One electron on the bare nuclei of C₃H₁₀NP (SMILES CNC(C)P)

The 15 nuclei of C₃H₁₀NP are fixed by this idealized Z-matrix, in bohr and degrees:
C1
N2 C1 2.75
C3 N2 2.75 C1 113
C4 C3 2.9 N2 115 C1 −65
P5 C3 3.45 N2 95 C1 175
H6 C1 2.05 N2 112 C3 65
H7 C1 2.05 N2 111 C3 −55
H8 C1 2.05 N2 109 C3 −175
H9 N2 1.95 C1 110 H6 −55
H10 C3 2.05 N2 112 C1 65
H11 C4 2.05 C3 111 N2 70
H12 C4 2.05 C3 111 N2 −170
H13 C4 2.05 C3 112 N2 −50
H14 P5 2.65 C3 96 N2 −65
H15 P5 2.65 C3 97 N2 −160
One nonrelativistic electron in ℝ³ has H = −½Δ − Σ Zᵢ/rᵢ in atomic units. We enclose the deepest levels of this ion, C₃H₁₀NP⁴⁹⁺.

Bounds are rounded outwards (lower ones down, upper ones up). Percentages come from the printed numbers.

Near a nucleus Z, the other 14 attract by Φ + U₁ + U₂ + …, where the multipole Uₗ has the angular mean square (Mₗrˡ)²/(2l+1), so M₁ is the field. Its 1s level should be near e = −Z²/2 − Φ. Distances are shown rounded, but all sums use them unrounded.
P5: Φ = 6/7.25 + 7/4.60 + 6/3.45 + 6/5.35 + 1/8.14 + 1/7.94 + 1/8.47 + 1/4.77 + 1/4.48 + 1/7.15 + 1/5.78 + 1/5.76 + 2×1/2.65 ≈ 7.252, so e ≈ −119.752. The fields, 0.50 from C3, 0.33 from N2, 0.21 from C4, 0.14 from H14 and 10 more, combine to M₁ = 1.20; M₂ = 0.198 and M₃ = 0.064.

Cutting space into disjoint balls and their exterior, with Neumann conditions, lowers every level. For a nucleus alone in a ball of radius d, the slopes of hydrogen's regular s and p solutions at Zd give floors, in units of Z²: P (d = 1) has its first two levels above −0.501×225 and −0.126×225; N (d = 0.7) has no level under −0.508×49; C (d = 0.7) has no level under −0.522×36; H (d = 0.6) has no level under −2.557. In N2's ball the others attract by at most Σ Z/(distance − 0.7) ≈ 2×6/2.05 + 6/4.07 + 15/3.90 + 2×1/3.30 + 1/3.28 + 1/3.23 + 1/1.25 + 1/4.74 + 1/5.80 + 1/4.50 + 1/4.21 + 1/5.94, which rounds up to 14.3. The exterior's potential is harmonic, so it is lowest on some ball's surface. For each ball, here are that attraction, the floors under its first two levels, and the floor under the potential on its surface.
ball | others | first | second | surface
C1 | 12.0 | −30.8 | – | −20.6
N2 | 14.3 | −39.2 | – | −24.3
C3 | 16.3 | −35.1 | – | −24.9
C4 | 12.5 | −31.3 | – | −21.1
P5 | 9.5 | −122.3 | −37.9 | −24.5
H9 (the worst H) | 15.7 | −18.3 | – | −17.4
So at most one level lies under ρ = −39.2, set by N2's first level, and the ground energy is at least −122.3, against −1250 for the united atom. The balls tried give no ρ a full hartree above the 1s levels of C and N, so those aren't enclosed.

With that count, Temple's lower bound lies about σ²/(−39.2 − e) under the energy of a trial function with variance σ². A plain 1s has σ² ≈ M₁²/Z² + 9M₂²/2Z⁴ + 45M₃²/Z⁶. The factor 1 + Σ Uₗ(1/(lZ²) + r/((l+1)Z)), over l ≤ L, cancels those multipoles and gains about 9M₁²/4Z⁴ + 15M₂²/2Z⁶ + 525M₃²/8Z⁸.
P5: σ² ≈ 1.20²/225 + 0.198²/11250 + 0.064²/253125 ≈ 0.0064, and with every remainder bounded it is at most 0.0065, costing 0.0065/80.6 = 8.1×10⁻⁵. Polarizing gains 6.4×10⁻⁵ + 2.6×10⁻⁸ + 1.0×10⁻¹⁰, and leaves σ² ≤ 4.0×10⁻⁶, 4.8×10⁻⁸, 3.0×10⁻⁸ for L = 1, 2, 3.

Temple's and Ritz's bounds take 0.1 s of interval arithmetic. The table has the level's enclosure without polarization, its widths before rounding as L grows, and the best enclosure.
level | near | L=0 | widths at L=1, 2, 3 | best | width/Φ
1 | P5 | [−119.751898, −119.751817] | 5×10⁻⁸, 6×10⁻¹⁰, 3×10⁻¹⁰ | [−119.751881783, −119.751881782] | 1×10⁻⁸%

To more digits P5's e is in [−119.7518177, −119.7518176], so level 1 lies between 6.40×10⁻⁵ and 6.42×10⁻⁵ below it. The balls' −122.3 was 2.1% too low.